Handy–Bessis bounds for the potential 0.1/r⁶ + 0.5r² (three dimensions, ℓ = 1)

A particle in three dimensions has H = ½p² + V(r), with V = 0.1/r⁶ + 0.5r² and ħ = m = 1. Its angular momentum is ℓ = 1. Bound the lowest level of this sector, E₀.

Bounds, including derived ones, are rounded outwards (lower ones down, upper ones up). Widths come from the printed numbers.

The reduced radial function u obeys −0.5u″ + Uu = Eu, with U = 0.1r⁻⁶ + r⁻² + 0.5r², and vanishes at the origin faster than any power. The lowest state has no node, so μₜ = ∫rᵗu dr are the moments of a positive measure. For a test function h, (H − E)h = R with
  R = −0.5h″ + (0.5r² + r⁻² + 0.1r⁻⁶ − E)h.
At E = E₀, ∫Ru dr = 0. Taking h = rᵗ for any integer t gives
  0.5μₜ₊₂ − Eμₜ − 0.5(t + 1)(t − 2)μₜ₋₂ + 0.1μₜ₋₆ = 0
With μ₀ = 1, in terms of E, μ₁, μ₋₁, μ₂, μ₋₂, μ₃ and μ₋₄,
  μ₋₆ = 10E − 5μ₂ − 10μ₋₂
  μ₋₇ = −5μ₁ + 10Eμ₋₁
  μ₋₅ = 10Eμ₁ − 10μ₋₁ − 5μ₃
  μ₋₈ = −5 + 10Eμ₋₂ + 20μ₋₄

Their Hankel matrix must be positive, also when weighted by r. Where that fails, some h has R > 0, which the integral above forbids at E₀. At E = 2.2,
  h = r³ − 7r² + 15r − 8.2 + 1.7r⁻¹
  h″ = 6r − 14 + 3.4r⁻³
  R = 0.5r⁵ − 3.5r⁴ + 5.3r³ + 11.3r² − 34.15r + 18.04 + 11.26r⁻¹ − 8.2r⁻² + 0.1r⁻³ − 0.7r⁻⁴ + 1.5r⁻⁵ − 0.82r⁻⁶ + 0.17r⁻⁷
R is positive for r > 0, with minimum 0.064 at r ≈ 1.41. As h > 0 too, the local energy E + R/h exceeds E, and E₀ > 2.2 (Barta).
At E = 3.4,
  h = r⁴ − 13r³ + 61r² − 120r + 88.8 − 27r⁻¹ + 3r⁻²
  h″ = 12r² − 78r + 122 − 54r⁻³ + 18r⁻⁴
  R = 0.5r⁶ − 6.5r⁵ + 27.1r⁴ − 15.8r³ − 168r² + 420.5r − 300.42 − 28.2r⁻¹ + 78.7r⁻² − 1.3r⁻³ + 0.1r⁻⁴ − 12r⁻⁵ + 8.88r⁻⁶ − 2.7r⁻⁷ + 0.3r⁻⁸
R is positive for r > 0, with minimum 0.26 at r ≈ 0.885. Here h changes sign at r ≈ 0.551 and 3.16. Kept only where h < 0, so that hR < 0, the test function is a trial state of energy below E, so E₀ < 3.4.
At E = 2.9,
  h = r⁵ − 10r⁴ + 34r³ − 38.4r² − 7r + 17.8 − 4.4r⁻¹ − 0.4r⁻² + 0.2r⁻³
  h″ = 20r³ − 120r² + 204r − 76.8 − 8.8r⁻³ − 2.4r⁻⁴ + 2.4r⁻⁵
  R = 0.5r⁷ − 5r⁶ + 14.1r⁵ + 9.8r⁴ − 111.1r³ + 170.26r² − 49.9r − 51.82 + 5.96r⁻¹ + 17.96r⁻² + 2.82r⁻³ − 3.04r⁻⁴ − 1.7r⁻⁵ + 1.78r⁻⁶ − 0.44r⁻⁷ − 0.04r⁻⁸ + 0.02r⁻⁹
R is positive for r > 0, with minimum 0.026 at r ≈ 2.15. Here h changes sign at r ≈ 0.453 and 2.89, so E₀ < 2.9.
The table has the best bounds found as more moments are used, each with an exactly checked h. Diagonalization guides the search for E. The interval's width is relative to the first excitation energy in this sector, E₁ − E₀ ≈ 2.11.

moments | matrix size | E₀ | width | seconds
r⁻⁵ to r³ | 5 | ≥ 1.4 | — | 0.02
r⁻⁶ to r⁴ | 6 | ≥ 1.4 | — | 0.03
r⁻⁷ to r⁵ | 7 | ≥ 2.29 | — | 0.03
r⁻⁸ to r⁶ | 8 | [2.29, 3.2] | 0.43 | 0.05
r⁻⁹ to r⁷ | 9 | [2.44, 2.84] | 0.19 | 0.05
r⁻¹¹ to r⁹ | 11 | [2.604, 2.648] | 0.021 | 0.07
r⁻¹³ to r¹¹ | 13 | [2.6322, 2.641] | 0.0042 | 0.1
r⁻¹⁵ to r¹³ | 15 | [2.63440, 2.63516] | 3.6×10⁻⁴ | 0.2
r⁻¹⁷ to r¹⁵ | 17 | [2.63459, 2.634728] | 6.5×10⁻⁵ | 0.3
r⁻²¹ to r¹⁹ | 21 | [2.63470458, 2.6347061] | 7.2×10⁻⁷ | 0.5

With moments from r⁻¹¹ to r⁹: without the matrix weighted by r, only E₀ ≥ 1.8 is found.

E₀ is concave in the coefficient of r² in V, with slope ⟨r²⟩. The same method gives E₀ ≥ 2.5501683 at 0.47 and E₀ ≥ 2.7169878 at 0.53. The chords to E₀ ≤ 2.6347061 at 0.5 put ⟨r²⟩ in [2.742, 2.818], and diagonalization gives 2.779.

Let E* be the lowest level for ℓ = 2. With test functions h,
  R = −0.5h″ + (0.5r² + 3r⁻² + 0.1r⁻⁶ − E)h
  0.5μₜ₊₂ − Eμₜ − 0.5(t + 2)(t − 3)μₜ₋₂ + 0.1μₜ₋₆ = 0
  μ₋₆ = 10E − 5μ₂ − 30μ₋₂
  μ₋₇ = −5μ₁ + 10Eμ₋₁ − 20μ₋₃
  μ₋₅ = 10Eμ₁ − 30μ₋₁ − 5μ₃
At E = 3,
  h = r³ − 8r² + 20r − 14.2 + 4r⁻¹
  h″ = 6r − 16 + 8r⁻³
  R = 0.5r⁵ − 4r⁴ + 7r³ + 16.9r² − 58r + 26.6 + 48r⁻¹ − 42.6r⁻² + 8.1r⁻³ − 0.8r⁻⁴ + 2r⁻⁵ − 1.42r⁻⁶ + 0.4r⁻⁷
R is positive for r > 0, with minimum 0.060 at r ≈ 1.68. Also h > 0, so E* > 3.
At E = 5,
  h = r⁴ − 16r³ + 90r² − 208r + 187 − 70r⁻¹ + 10r⁻²
  h″ = 12r² − 96r + 180 − 140r⁻³ + 60r⁻⁴
  R = 0.5r⁶ − 8r⁵ + 40r⁴ − 24r³ − 359.5r² + 1005r − 750 − 274r⁻¹ + 511.1r⁻² − 141.6r⁻³ + 9r⁻⁴ − 20.8r⁻⁵ + 18.7r⁻⁶ − 7r⁻⁷ + r⁻⁸
R is positive for r > 0, with minimum 0.24 at r ≈ 0.970. Here h changes sign at r ≈ 0.733 and 3.01, so E* < 5.
Moments from r⁻²¹ to r¹⁹ put E* in [3.5280071, 3.5280107], and E* − E₀ in [0.89330100, 0.89330612].